Contact forces on a line: energy bounds for ABC with masses 3 : 1 : 2

Particles on a continuous line, at zero total momentum, have H = Σpᵢ²/2mᵢ − Σgᵢⱼ δ(xᵢ − xⱼ), with ħ = 1, masses m_A = 3, m_B = 1 and m_C = 2, and couplings g_AC = 1, g_BC = 2 and g_AB = 1, 2 or 5. Bound the bottom E of the spectrum of ABC, and test its stability.

Bounds given as decimals are rounded outwards (lower ones down, upper ones up), and decimal values of ε down. Percentages come from the printed numbers.

Pairs. If the kinetic energy is shared out as Σaᵢⱼpᵢⱼ², with pᵢⱼ conjugate to xᵢ − xⱼ, each attractive pair contributes at least −g²/4a. With μ the reduced mass, the naive a = 1/(4μ) drops the pairs' overall motion, and Hall and Post's a = (mᵢ + mⱼ)/(2μΣm) does not. Their optimized version also mixes spectators' momenta into each pᵢⱼ (particles are numbered alphabetically). Percentages are gaps to the best upper bound, relative to its size.
For g_AB = 1, the attractive pairs AB, AC and BC get a = (1/3, 5/24, 3/8) and E ≥ −3/4 − 6/5 − 8/3 = −277/60 (54%), or a = (4/9, 25/72, 3/8) and E ≥ −9/16 − 18/25 − 8/3 ≥ −3.950 (32%). With p₁₂ = (p₁ − p₂)/2 + (1/16)p₃, p₁₃ = (p₁ − p₃)/2 − (1/12)p₂ and p₂₃ = (p₂ − p₃)/2 − (1/7)p₁, the shares can be a = (0.32444, 0.27815, 0.59905), rounded down, and E ≥ −3.339 (11%).
For g_AB = 2, the attractive pairs AB, AC and BC get a = (1/3, 5/24, 3/8) and E ≥ −3 − 6/5 − 8/3 = −103/15 (50%), or a = (4/9, 25/72, 3/8) and E ≥ −9/4 − 18/25 − 8/3 ≥ −5.637 (23%). With p₁₂ = (p₁ − p₂)/2 + (1/10)p₃, p₁₃ = (p₁ − p₃)/2 + (1/14)p₂ and p₂₃ = (p₂ − p₃)/2 − (1/34)p₁, the shares can be a = (0.48429, 0.22820, 0.50113), rounded down, and E ≥ −5.156 (13%).
For g_AB = 5, the attractive pairs AB, AC and BC get a = (1/3, 5/24, 3/8) and E ≥ −75/4 − 6/5 − 8/3 = −1357/60 (70%), or a = (4/9, 25/72, 3/8) and E ≥ −225/16 − 18/25 − 8/3 ≥ −17.45 (31%). With p₁₂ = (p₁ − p₂)/2 + (1/6)p₃, p₁₃ = (p₁ − p₃)/2 + (7/22)p₂ and p₂₃ = (p₂ − p₃)/2 + (5/26)p₁, the shares can be a = (0.6274, 0.1783, 0.3517), rounded down, and E ≥ −14.21 (6.9%).

Orderings. Cut space into the orderings of the particles, and split each contact's g into shares y and y′ for the two orderings that meet there. In one ordering, give the particles numbers u that step up by y from left to right. Completing the squares |∂ᵢΨ + 2mᵢuᵢΨ|², with Σmu shifted to 0, absorbs those shares and leaves the energy ε = −2[Σmu² − (Σmu)²/Σm], so E ≥ min ε. One choice is y = g/2. Another is Barta's, 2mᵢuᵢ = −∂ᵢ ln ψ for ψ = exp(−Σκᵢⱼ|xᵢ − xⱼ|) with κ = μg, and then ε is ψ's local energy. Mirror images are counted together.
For g_AB = 1, κ = 3/4 (AB), 6/5 (AC) and 4/3 (BC).
ordering | ε for y = g/2 | 2mu from ψ | its ε
ABC | −65/12 | −39/20, −7/12, 38/15 | −2.409
ACB | −41/12 | −39/20, −2/15, 25/12 | −2.809
BAC | −17/12 | −25/12, −9/20, 38/15 | −3.809
Halving is limited by ABC, where u = (0, 1/2, 3/2) and E ≥ −2[19/4 − (7/2)²/6] = −65/12 (81%). Barta's choice is limited by BAC, and gives E ≥ −3.809 (27%).
For g_AB = 2, κ = 3/2 (AB), 6/5 (AC) and 4/3 (BC).
ordering | ε for y = g/2 | 2mu from ψ | its ε
ABC | −29/3 | −27/10, 1/6, 38/15 | −17/6
ACB | −41/12 | −27/10, −2/15, 17/6 | −157/30
BAC | −3 | −17/6, 3/10, 38/15 | −169/30
Halving is limited by ABC, where u = (0, 1, 2) and E ≥ −2[9 − 5²/6] = −29/3 (111%). Barta's choice is limited by BAC, and gives E ≥ −169/30 (23%).
For g_AB = 5, κ = 15/4 (AB), 6/5 (AC) and 4/3 (BC).
ordering | ε for y = g/2 | 2mu from ψ | its ε
ABC | −377/12 | −99/20, 29/12, 38/15 | −8.61
ACB | −41/12 | −99/20, −2/15, 61/12 | −17.01
BAC | −51/4 | −61/12, 51/20, 38/15 | −15.61
Halving is limited by ABC, where u = (0, 5/2, 7/2) and E ≥ −2[123/4 − (19/2)²/6] = −377/12 (136%). Barta's choice is limited by ACB, and gives E ≥ −17.01 (28%).

Best shares. Maximizing min ε, with y + y′ ≥ g at each contact, is a convex problem, whose solution is rounded here. The last column compares its multipliers with the orderings' probabilities in the best one-term trial state, each rounded so that they add up to 1. For g_AB = 1:
ordering | y | ε | probability
ABC | 0.146, 0.948 | −3.015 | 0.278 / 0.299
ACB | 0.365, 1.052 | −3.013 | 0.370 / 0.388
BAC | 0.854, 0.635 | −3.014 | 0.352 / 0.313
So E ≥ −3.015, and with six decimals in y, E ≥ −3.014 (0.50%, 0.05 s).
For g_AB = 2:
ordering | y | ε | probability
ABC | 0.7, 0.68 | −4.608 | 0.279 / 0.325
ACB | 0.44, 1.32 | −4.647 | 0.341 / 0.325
BAC | 1.3, 0.56 | −4.624 | 0.380 / 0.350
So E ≥ −4.647, and with six decimals in y, E ≥ −4.627 (0.96%, 0.02 s).
For g_AB = 5:
ordering | y | ε | probability
ABC | 2.32, −0.32 | −13.46 | 0.314 / 0.364
ACB | 0.67, 2.32 | −13.43 | 0.262 / 0.227
BAC | 2.68, 0.33 | −13.45 | 0.424 / 0.409
So E ≥ −13.46, and with six decimals in y, E ≥ −13.44 (1.1%, 0.02 s).

Upper bounds. The state exp(−Σ c × gap between neighbours) is continuous if each rate c depends only on the two groups that the gap separates, and an ordering then has weight Π1/c, as does its mirror image.
For g_AB = 1, ψ has c = 39/20 (A|BC), 25/12 (B|AC) and 38/15 (C|AB), and the weighted mean of its unrounded ε gives E ≤ −2.978. Rates (2.1, 2, 2.6) give −2.989, and a sum of six such terms gives −2.999 (0.7 s).
For g_AB = 2, ψ has c = 27/10 (A|BC), 17/6 (B|AC) and 38/15 (C|AB), and the weighted mean of its ε gives E ≤ −4.524. Rates (2.9, 2.7, 2.7) give −4.562, and a sum of six such terms gives −4.583 (1.1 s).
For g_AB = 5, ψ has c = 99/20 (A|BC), 61/12 (B|AC) and 38/15 (C|AB), and the weighted mean of its unrounded ε gives E ≤ −13.05. Rates (5.4, 4.8, 3) give −13.22, and a sum of six such terms gives −13.29 (0.6 s).

Result. The same method bounds the fragments, whose energies are the break-up thresholds. For g_AB = 1, −3.014 ≤ E ≤ −2.999. The thresholds obey E(BC) ≥ −4/3, E(AC) ≥ −3/5 and E(AB) ≥ −3/8, so ABC is stable by at least 1.6. For g_AB = 2, −4.627 ≤ E ≤ −4.583. The thresholds obey E(AB) ≥ −3/2, E(BC) ≥ −4/3 and E(AC) ≥ −3/5, so ABC is stable by at least 3.0. For g_AB = 5, −13.44 ≤ E ≤ −13.29. The thresholds obey E(AB) ≥ −75/8, E(BC) ≥ −4/3 and E(AC) ≥ −3/5, so ABC is stable by at least 3.9.